Free energy of a mixed-spin Heisenberg cluster of seven sites

Quantum spins a, b, c, d, e, f of size 1 and g of size 3/2 have H = ΣJ S·S′ = a·b + a·f + b·c + b·g + c·d + c·g + d·e + e·f + e·g + f·g. With ħ and Boltzmann's constant 1, bound F = −T ln Z at T = 2.

Bounds are rounded outwards (lower ones down, upper ones up), and the gaps between them come from the printed numbers.

There are 3⁶ × 4 = 2916 states. With X = S(S + 1) = 2 and 15/4, the means mₙ of Hⁿ over them are m₁ = 0, m₂ = ΣJ²XX′/3 = (6×2² + 4×2×(15/4))/3 = 18 and, with two triangles, bcg and efg, m₃ = (2/3)ΣΠ(JX) − ΣJ³XX′/6 = (2/3)(2×15) − 54/6 = 11. Exact integer traces give the next ones as 1789/2, 58895/36, 14650219/216, 95752937/432.

Adding angular momenta, a·(b + f) ≥ −3, (b·c + b·g + c·g) ≥ −7/2, d·(c + e) ≥ −3 and (e·f + e·g + f·g) ≥ −7/2, so H ≥ −13. Parallel spins give the ceiling 12.

Z/2916 is the mean over the spectrum of φ(x) = exp(−(1/2)x), whose derivatives alternate in sign. A Gauss, Radau or Lobatto rule replaces the spectrum by a few weighted nodes with the same first K moments. It fixes none, one or both of those two ends as nodes, and the others are the roots of an orthogonal polynomial. By Hermite's remainder it overestimates Z if it has a node at −13, and otherwise underestimates it.
K = 2: Radau gives (18/187) φ(−13) + (169/187) φ(18/13) ≈ 64.02 + 0.45, so F ≥ −24.289.
   Radau gives (8/9) φ(−3/2) + (1/9) φ(12) ≈ 1.882 + 0.0003, so F ≤ −17.220.
K = 3: Lobatto gives 0.04841 φ(−13) + 0.8837 φ(−29/138) + 0.06792 φ(12) ≈ 32.20 + 0.98 + 0.0002, so F ≥ −22.960.
   Gauss, from the roots of 18x² − 11x − 324, gives 0.5359 φ(−3.948) + 0.4641 φ(4.559) ≈ 3.858 + 0.047, so F ≤ −18.680.
K = 4: Radau, from the roots of 5722x² − 18155x − 82700, gives 0.018116 φ(−13) + 0.65142 φ(−2.5330) + 0.33046 φ(5.7059) ≈ 12.05 + 2.31 + 0.02, so F ≥ −21.288.
   Radau, from the roots of 534x² + 1365x − 7075, gives 0.37028 φ(−5.1359) + 0.6003 φ(2.580) + 0.02943 φ(12) ≈ 4.828 + 0.165 + 7×10⁻⁵, so F ≤ −19.172.
K = 5: Lobatto, from the roots of 2355336x² + 515022x − 32362979, gives 0.0094952 φ(−13) + 0.48798 φ(−3.818) + 0.48136 φ(3.599) + 0.021165 φ(12) ≈ 6.316 + 3.292 + 0.080 + 5×10⁻⁵, so F ≥ −20.498.
   Gauss, from the roots of x³ − 1.58100x² − 48.7283x + 17.4580, gives 0.21705 φ(−6.4255) + 0.6299 φ(0.3551) + 0.1530 φ(7.651) ≈ 5.393 + 0.527 + 0.003, so F ≤ −19.513.
K = 6: Radau, from the roots of x³ − 4.977x² − 37.95x + 66.54, gives 0.004861 φ(−13) + 0.3289 φ(−5.078) + 0.5647 φ(1.539) + 0.1015 φ(8.516) ≈ 3.233 + 4.166 + 0.262 + 0.001, so F ≥ −20.029.
   Radau, from the roots of x³ + 3.347x² − 36.13x − 47.83, gives 0.1330 φ(−7.369) + 0.56522 φ(−1.235) + 0.28824 φ(5.257) + 0.013544 φ(12) ≈ 5.297 + 1.048 + 0.021 + 3×10⁻⁵, so F ≤ −19.657.

Twenty traces took 6 s. Gaps are relative to −T ln 2916 − F, which is 3.80 at the last row's midpoint, and some odd K are skipped.
K | F ≥ | F ≤ | gap
6 | −20.029 | −19.657 | 9.8%
7 | −19.849 | −19.721 | 3.4%
8 | −19.789 | −19.748 | 1.1%
9 | −19.768 | −19.756 | 0.32%
10 | −19.7629 | −19.7598 | 0.082%
12 | −19.76093 | −19.76076 | 0.0045%
14 | −19.7608199 | −19.7608134 | 0.00017%
15 | −19.7608160 | −19.7608148 | 3.2×10⁻⁵%
For the lower bound at K = 6, the bond-by-bond floor −22 gives −21.578, and the floor −11.67 from a certified diagonalization gives −19.934.

The susceptibility has χT = tr M²e^(−H/T)/Z, with M = ΣSᶻ. The same rules bound that trace, on the spectrum weighted by M², and it is divided by the opposite bound on Z. The mean of M² over all states is ΣX/3 = 21/4, that of M²H is (2/9)ΣJXX′ = 12, and higher powers of H give 2281/18, 2979/4, 586397/72, 29027509/432. With K = 12:
T | F ≥ | F ≤ | χT ≥ | χT ≤
8 | −64.915 | −64.914 | 3.984 | 3.985
4 | −34.008 | −34.007 | 3.104 | 3.105
2 | −19.761 | −19.760 | 2.030 | 2.031
1 | −14.16 | −14.11 | 1.00 | 1.13
1/2 | −12.95 | −12.19 | 0.08 | 4.18